The dipole moment μ_z of propionitrile from density matrices under an energy cap

Propionitrile, C₃H₅N, has the SMILES CCC#N, whose order numbers its heavy atoms. The conformer taken has these (x, y, z) in Å and their images under x → −x: C1 (0, 0.54, 0.88), C2 (0, −0.61, −0.14), C3 (0, −0.14, −1.53), N4 (0, 0.25, −2.62), H on C1 (−0.89, 1.17, 0.76), H on C1 (0, 0.13, 1.89), H on C2 (−0.88, −1.25, 0). Ĥ is the Coulomb Hamiltonian of 8 electrons (22 more are frozen) in 8 orbitals: 2a″² 11a′² 12a′² 3a″² of Hartree–Fock (RHF) in cc-pVDZ, and the lowest 4 of the 10 virtual combinations closest to the STO-3G space. Its rounded integrals define a finite-basis problem, not the continuum one. Energies are in mEh, with totals counted from E(RHF) = −170.975 Eh. The Fock levels are 2a″ −539 (46% on H), 11a′ −537 (44% on N4), 12a′ −453 (50% on N4), 3a″ −452 (50% on N4), 13a′ 311 (47% on C3), 4a″ 315 (48% on C3), 14a′ 510 and 5a″ 555 (54% on H). Percentages are uncertified weights of orbitals on atoms (all H together) and, below, of vectors in excitations i → a of the RHF determinant (only the largest are listed).

ψ is the lowest of 900 ¹A′ states (in Cs), and A is the dipole moment μ_z, Σqz over all charges q, about the centre of nuclear charge (in D). Operators are projected on these states. Enclose ⟨A⟩ in ψ by semidefinite programs over the 580 elements of the one- and two-electron density matrices, given the electron number N, the spin S and an upper bound U on the energy. Bounds are rounded outwards. Widths are taken from the printed bounds; other table entries, intermediate steps and diagnostics use unrounded values.

The one-electron matrix of A has the rounded eigenvalues −5.69, −4.96, −1.98, 2.37, 2.93, 3.42, 8.55, 9.09, and the frozen electrons add −11.76. Filling the unrounded ones from either end with 4 pairs gives A₋ = −32.3 ≤ A ≤ A₊ = 36.3. Shell by shell, RHF gives −11.764 (frozen electrons) − 2×4.772 (2a″) + 2×1.533 (11a′) + 2×5.477 (12a′) + 2×5.639 (3a″) ≈ 3.99. Every state has ⟨O†O⟩ ≥ 0 for O ~ aa (D), a†a† (Q) and a†a (G), and ⟨O†O + OO†⟩ ≥ 0 for aaa (T1) and a†aa (T2). For O ~ a†a that keep its spin and spatial symmetry, the eigenstate ψ also obeys 12 Brillouin equations ⟨[Ĥ, O]⟩ = 0 (B) and, being the lowest, stability, ⟨[O†, [Ĥ, O]]⟩ ≥ 0 (St). So ⟨A⟩ lies between the extremes of A over all density matrices that pass these tests and have ⟨Ĥ⟩ ≤ U; no gap is needed. With U = −63.81, from full CI, verified dual solutions give these intervals, whose widths are in units of 0.119, the distance from RHF's 3.993 to the uncertified true 3.874:
conditions | largest block | seconds | energy ≥ | ⟨A⟩ | width
D and occupations ≤ 2 | 20 | 0.45 | −1857 | [−15.4, 28.0] | 360
DQ | 20 | 0.68 | −244 | [−1.6, 8.3] | 83
DQG | 32 | 1.4 | −67.1 | [3.1, 4.6] | 13
DQG + B | 32 | 1.4 | −67.1 | [3.74, 3.98] | 2.0
DQG + T1 + T2 | 256 | 42 | −64.26 | [3.60, 4.15] | 4.6
DQG + T1 + T2 + B | 256 | 41 | −64.26 | [3.835, 3.911] | 0.64

B removes 84% of the DQG width. It cannot raise the energy bound, since the relaxed set is closed under orbital rotations. T1 and T2 take the distance from that bound to U from 3.29 to 0.45, for which a square-root law predicts a width of 1.5×√(0.45/3.29) ≈ 0.55; it is 0.55. Keeping occupations between 0 and 2, DQG + B gives [3.66, 4.06] without D, [3.66, 4.08] without Q and [0.4, 6.1] without G.

On states of this N and S, with the squares O†O sorted by O's spin, the DQG certificates read, with rounded multipliers, A − 3.1 ⪰ 0.110(U − Ĥ) + squares, whose mean in ψ includes 78% from singlet G, 12% from triplet G and 4.1% from singlet D; and 4.6 − A ⪰ 0.110(U − Ĥ) + squares, whose mean in ψ includes 79% from singlet G, 9.5% from triplet G and 5.3% from singlet D. DQG's extreme one-electron density matrices (uncertified) differ most in:
element | of A | at the minimum | in ψ | at the maximum
12a′–13a′ | 3.09 | −0.054 | −0.002 | 0.048
11a′–14a′ | 2.2 | −0.051 | −0.006 | 0.036
3a″–4a″ | 2.83 | −0.046 | −0.008 | 0.030
2a″–4a″ | 0.33 | −0.0004 | −0.0003 | −0.008
The minimum has |⟨[Ĥ, O]⟩| = 110 for the rotation of 12a′ into 13a′, and a violated doublet T2 condition, led by a†(13a′) a(13a′) a(12a′). The maximum has |⟨[Ĥ, O]⟩| = 110 for the rotation of 12a′ into 13a′, and a violated doublet T2 condition, led by a†(13a′) a(13a′) a(12a′).

Looser caps give these intervals, beside the extremes over genuine states under the same cap:
cap U | all ¹A′ states (uncertified) | DQG | DQG + B | DQG + B + St
none | – | [−32.3, 36.3] | [−30.7, 34.4] | [−13.4, 20.6]
0 (RHF) | [0.7, 7.1] | [0.6, 7.2] | [2.9, 5.0] | [2.9, 5.0]
−61.6 (CISD) | [3.3, 4.5] | [2.9, 4.8] | [3.70, 4.02] | [3.70, 4.02]
−63.81 (full CI) | [3.852, 3.896] | [3.1, 4.6] | [3.74, 3.98] | [3.74, 3.98]

Under the RHF and CISD caps, DQG + B gives a narrower interval than perfect knowledge of which density matrices belong to states would. With no cap, B and St leave 50% of DQG's interval, and B alone 95%. The RHF value, 3.9935, is first excluded by DQG + B, and DQG + T1 + T2 + B proves that correlation in this space lowers ⟨A⟩ by 0.082 to 0.159 D. ⟨A⟩ is positive, as DQG is the first to prove.